The Neumann gap of a polyomino of 19 squares

· · · A · · · ·
· B C D E F G H
· I J K L M · ·
N O P · Q · · ·
· R S · · · · ·

With ∂ψ/∂n = 0 on the boundary of these 19 unit squares, the continuum −∇² has λ₁ = 0. Bound λ₂. Where is its eigenfunction steepest?

Bounds are rounded outwards (lower ones down, upper ones up). Widths come from the printed bounds.

Let m be the mean of ψ on a square. Over adjacent pairs, Σ(m − m′)² ≤ ∫|∇ψ|², and the variance within the squares is at most ∫|∇ψ|²/π². Adding the variances between and within them gives 1/λ₂ ≤ 1/a + 1/π², where a is the gap of the squares' graph Laplacian.

Dropping BI, CJ, EL, FM, OP and RS leaves a tree. Join every pair of squares by its path. By Cauchy–Schwarz, 19/a is at most the largest total length of the paths through one link.

link | smaller side | sizes | each side's summed distances to it | total length
DK | ABCDEFGH | 8, 11 | 14, 24 | 8×11 + 11×14 + 8×24 = 434
JK | IJNOPRS | 7, 12 | 12, 27 | 7×12 + 12×12 + 7×27 = 417
DE | EFGH | 4, 15 | 6, 39 | 4×15 + 15×6 + 4×39 = 306
IJ | INOR | 4, 15 | 5, 42 | 4×15 + 15×5 + 4×42 = 303
EF | FGH | 3, 16 | 3, 54 | 3×16 + 16×3 + 3×54 = 258
IO | NOR | 3, 16 | 2, 57 | 3×16 + 16×2 + 3×57 = 251
KL | LMQ | 3, 16 | 2, 41 | 3×16 + 16×2 + 3×41 = 203
FG | GH | 2, 17 | 1, 70 | 2×17 + 17×1 + 2×70 = 191
JP | PS | 2, 17 | 1, 48 | 2×17 + 17×1 + 2×48 = 147
CD | BC | 2, 17 | 1, 46 | 2×17 + 17×1 + 2×46 = 143
GH | H | 1, 18 | 0, 87 | 18 + 87 = 105
NO | N | 1, 18 | 0, 74 | 18 + 74 = 92
OR | R | 1, 18 | 0, 74 | 18 + 74 = 92
PS | S | 1, 18 | 0, 65 | 18 + 65 = 83
BC | B | 1, 18 | 0, 63 | 18 + 63 = 81
LM | M | 1, 18 | 0, 58 | 18 + 58 = 76
LQ | Q | 1, 18 | 0, 58 | 18 + 58 = 76
AD | A | 1, 18 | 0, 48 | 18 + 48 = 66

So a ≥ 19/434 and λ₂ ≥ 0.0435. The full Laplacian has the diagonal (1, 2, 3, 4, 3, 3, 2, 1, 3, 4, 3, 4, 2, 1, 4, 3, 1, 2, 2). With 0.138 taken off it, the pivots are 0.862, 1.86, 2.32, 2.27, 2.42, 2.45, 1.45, 0.174, 2.17, 2.57, 1.63, 2.18, −0.322, 0.862, 2.36, 2.51, 1.43, 1.24, 0.00058. Only M's is negative, so a > 0.138 and λ₂ ≥ 0.136. From above, try a bilinear ψ with these corner values:

  ·   ·   ·   2   1   ·   ·   ·   ·
  ·  −7  −5   0   3  10  15  19  21
  ·  −8  −6  −2   4   9  14  19  21
−13 −11  −9  −5   5   9  11   ·   ·
−13 −13 −12 −11   8   7   ·   ·   ·
  · −13 −13 −13   ·   ·   ·   ·   ·

Summed from A to S, ∫|∇ψ|² = (22 + 30 + 136 + 132 + 220 + 156 + 124 + 24 + 78 + 150 + 406 + 124 + 96 + 16 + 52 + 168 + 40 + 4 + 16)/6 = 997/3, ∫ψ² = (88 + 1536 + 448 + 120 + 1630 + 5262 + 10162 + 14412 + 2640 + 1164 + 208 + 1702 + 4206 + 5632 + 4582 + 3162 + 1906 + 5854 + 5410)/36 = 17531/9 and ∫ψ = 3/2. Without its mean, ψ gives λ₂ ≤ 0.171. On triangles of diameter h, Crouzeix–Raviart elements with Liu's correction, and conforming linear ones, give these lower and upper bounds:

h | edges | lower | upper | width/upper | time
1 | 128 | 0.144 | 0.172 | 16% | 10 ms
1/2 | 484 | 0.151 | 0.163 | 7.4% | 20 ms
1/4 | 1880 | 0.1550 | 0.1593 | 2.7% | 40 ms
1/8 | 7408 | 0.1562 | 0.1580 | 1.1% | 0.3 s (also bounding λ₃ to λ₆)

As the last mesh also gives λ₃ ≥ 0.420, the level is simple. An accurate trial state spends these percentages of its kinetic energy in each square, uncertified:

 ·  ·  ·  1  ·  ·  ·  ·
 ·  1  7  9 10  8  7  1
 ·  4 11 17  8  4  ·  ·
<1  3  7  ·  1  ·  ·  ·
 · <1  1  ·  ·  ·  ·  ·

E, J and K take 38% of it, on 16% of the area.